Barta and Temple with polynomials for a linear-plus-quadratic potential in a disc

(a) A particle in the unit disc, with ψ = 0 on the boundary, has H = −∇² + V with V = 20r − 4r² (ħ²/2m = 1). E₀ is its lowest energy with angular momentum ℓ = 1. Enclose E₀.
(b) As in (a), with V = 20r − 8r².
(c) As in (a), with V = 20r − 20r².

Bounds are rounded outwards (lower ones down, upper ones up), the second level without V is rounded down, and energy variances are rounded up. Gaps and percentages come from the rounded numbers as printed.

(a) Writing ψ = re^(iθ)f(r) makes f a radial function in 4 dimensions, with ∇²f = f″ + 3f′/r and weight r³.

If f > 0 inside, Barta's inequality gives E₀ ≥ inf U, where U = Hf/f.

For f = (1 − r)(1 − 3r/5) = 1 − 8r/5 + 3r²/5, Hf = 24/(5r) − 24/5 + 20r − 36r² + 92r³/5 − 12r⁴/5, and
  r(5 − 3r)(U − 113/5) = 24 − 113r + 839r²/5 − 80r³ + 12r⁴ = (r − 1/2)²[(1 − r)(56 − 12r) + 40] + 4r²/5 ≥ 0
so E₀ ≥ 113/5 = 22.6.

Without V the second level of this sector is j² > 49, with j the second zero of the Bessel function of order 1. As
  V = 20r − 4r² = r(20 − 4r) ≥ 0
H's second level is E₁ ≥ 49 = ρ. If E₁ ≥ ρ, then (H − E₀)(H − ρ) ≥ 0, so a state of mean energy η < ρ and variance σ² gives Temple's bounds η − σ²/(ρ − η) ≤ E₀ ≤ η.

For f = 1 − r − r²/2 + r³/2, (H − 24)f = 3/r − 20 + 73r/2 − 12r² − 18r³ + 12r⁴ − 2r⁵. Averaging over the normalized measure, ⟨rⁿ⟩ = 4/(n + 4). Then
  ‖f‖² = ⟨1 − 2r + 2r³ − 3r⁴/4 − r⁵/2 + r⁶/4⟩ = 1 − 8/5 + 8/7 − 3/8 − 2/9 + 1/10 = 23/504
  (f, (H − 24)f) = ⟨3/r − 23 + 55r − 37r² − 137r³/4 + 217r⁴/4 − 11r⁵ − 13r⁶ + 7r⁷ − r⁸⟩ = 4 − 23 + 44 − 74/3 − 137/7 + 217/8 − 44/9 − 26/5 + 28/11 − 1/3 = 281/27720
  ‖(H − 24)f‖² = ⟨9/r² − 120/r + 619 − 1532r + 6817r²/4 − 84r³ − 1662r⁴ + 1388r⁵ − 110r⁶ − 384r⁷ + 216r⁸ − 48r⁹ + 4r¹⁰⟩ = 18 − 160 + 619 − 6128/5 + 6817/6 − 48 − 831 + 5552/9 − 44 − 1536/11 + 72 − 192/13 + 8/7 = 17371/90090
so η = 24 + (281/27720)/(23/504) = 30641/1265 and σ² = (17371/90090)/(23/504) − (281/1265)² < 4.18. Thus E₀ ≥ 30641/1265 − 4.18/(49 − 30641/1265) > 24.053.

So 24.053 ≤ E₀ ≤ 24.223, a gap of 1.1% of the kinetic energy (14.9). Numerically (uncertified) E₀ ≈ 24.1954. On the same scale the lower bounds 22.600 and 24.053 miss it by 11% and 0.96%, and the upper by 0.19%.

(b) For f = (1 − r)(1 − 3r/5) = 1 − 8r/5 + 3r²/5, Hf = 24/(5r) − 24/5 + 20r − 40r² + 124r³/5 − 24r⁴/5, and
  r(5 − 3r)(U − 43/2) = 24 − 215r/2 + 329r²/2 − 100r³ + 24r⁴ = (r − 1/2)²[(1 − r)(52 − 24r) + 13/2] + 24(r − 5/8)² ≥ 0
so E₀ ≥ 43/2 = 21.5.

As
  V = 20r − 8r² = r(20 − 8r) ≥ 0
H's second level is E₁ ≥ 49 = ρ.

For f = 1 − r − r²/2 + r³/2, (H − 23)f = 3/r − 19 + 71r/2 − 33r²/2 − 27r³/2 + 14r⁴ − 4r⁵. Averaging over the normalized measure, ⟨rⁿ⟩ = 4/(n + 4). Then
  ‖f‖² = ⟨1 − 2r + 2r³ − 3r⁴/4 − r⁵/2 + r⁶/4⟩ = 1 − 8/5 + 8/7 − 3/8 − 2/9 + 1/10 = 23/504
  (f, (H − 23)f) = ⟨3/r − 22 + 53r − 41r² − 97r³/4 + 107r⁴/2 − 39r⁵/2 − 39r⁶/4 + 9r⁷ − 2r⁸⟩ = 4 − 22 + 212/5 − 82/3 − 97/7 + 107/4 − 26/3 − 39/10 + 36/11 − 2/3 = −1/924
  ‖(H − 23)f‖² = ⟨9/r² − 114/r + 574 − 1448r + 7225r²/4 − 1149r³/2 − 4969r⁴/4 + 3183r⁵/2 − 2255r⁶/4 − 246r⁷ + 304r⁸ − 112r⁹ + 16r¹⁰⟩ = 18 − 152 + 574 − 5792/5 + 7225/6 − 2298/7 − 4969/8 + 2122/3 − 451/2 − 984/11 + 304/3 − 448/13 + 32/7 = 21377/120120
so η = 23 + (−1/924)/(23/504) = 5813/253 and σ² = (21377/120120)/(23/504) − (6/253)² < 3.9. Thus E₀ ≥ 5813/253 − 3.9/(49 − 5813/253) > 22.826.

So 22.826 ≤ E₀ ≤ 22.977, a gap of 1.0% of the kinetic energy (14.8). Numerically (uncertified) E₀ ≈ 22.9571. On the same scale the lower bounds 21.500 and 22.826 miss it by 9.8% and 0.89%, and the upper by 0.13%.

(c) For f = (1 − r)(1 − r/4) = 1 − 5r/4 + r²/4, Hf = 15/(4r) − 2 + 20r − 45r² + 30r³ − 5r⁴, and
  r(4 − r)(1 − r)(U − 103/6) = 15 − 230r/3 + 995r²/6 − 1183r³/6 + 120r⁴ − 20r⁵ = (r − 1/2)²[(r − 1/2)²(80 − 20r) + (181/16 − 43r/6)] + (833/48)(r − 9/14)² ≥ 0
so E₀ ≥ 103/6 > 17.16.

For f = (1 − r)(1 + 19r/25 − 24r²/25) = 1 − 6r/25 − 43r²/25 + 24r³/25, Hf = 18/(25r) + 344/25 + 28r/5 − 124r²/5 − 148r³/5 + 268r⁴/5 − 96r⁵/5, and
  r(1 − r)(25 + 19r − 24r²)(U − 1517/80) = 18 − 2081r/16 + 10151r²/40 + 15631r³/80 − 11951r⁴/10 + 1340r⁵ − 480r⁶ = (r − 3/4)²[(r − 7/20)²[(1 − r)(196 + 480r) + 125/2] + 267/800 + 59r/400 + 4r²] + 89r/1280 ≥ 0
so E₀ ≥ 1517/80 > 18.96.

As
  V = 20r − 20r² = 20r(1 − r) ≥ 0
H's second level is E₁ ≥ 49 = ρ.

For f = 1 − 3r/2 + r²/2, (H − 19)f = 9/(2r) − 23 + 97r/2 − 119r²/2 + 40r³ − 10r⁴. Averaging over the normalized measure, ⟨rⁿ⟩ = 4/(n + 4). Then
  ‖f‖² = ⟨1 − 3r + 13r²/4 − 3r³/2 + r⁴/4⟩ = 1 − 12/5 + 13/6 − 6/7 + 1/8 = 29/840
  (f, (H − 19)f) = ⟨9/(2r) − 119/4 + 341r/4 − 575r²/4 + 307r³/2 − 399r⁴/4 + 35r⁵ − 5r⁶⟩ = 6 − 119/4 + 341/5 − 575/6 + 614/7 − 399/8 + 140/9 − 2 = 29/2520
  ‖(H − 19)f‖² = ⟨81/(4r²) − 207/r + 1931/2 − 5533r/2 + 21797r²/4 − 15403r³/2 + 31521r⁴/4 − 5730r⁵ + 2790r⁶ − 800r⁷ + 100r⁸⟩ = 81/2 − 276 + 1931/2 − 11066/5 + 21797/6 − 30806/7 + 31521/8 − 7640/3 + 1116 − 3200/11 + 100/3 = 2029/3080
so η = 19 + (29/2520)/(29/840) = 58/3 and σ² = (2029/3080)/(29/840) − (1/3)² < 19. Thus E₀ ≥ 58/3 − 19/(49 − 58/3) = 4991/267 > 18.69.

So 18.96 ≤ E₀ ≤ 19.34, a gap of 2.6% of the kinetic energy (14.7). Numerically (uncertified) E₀ ≈ 19.057. On the same scale the lower bounds 17.16, 18.96 and 18.69 miss it by 13%, 0.66% and 2.5%, and the upper by 1.9%.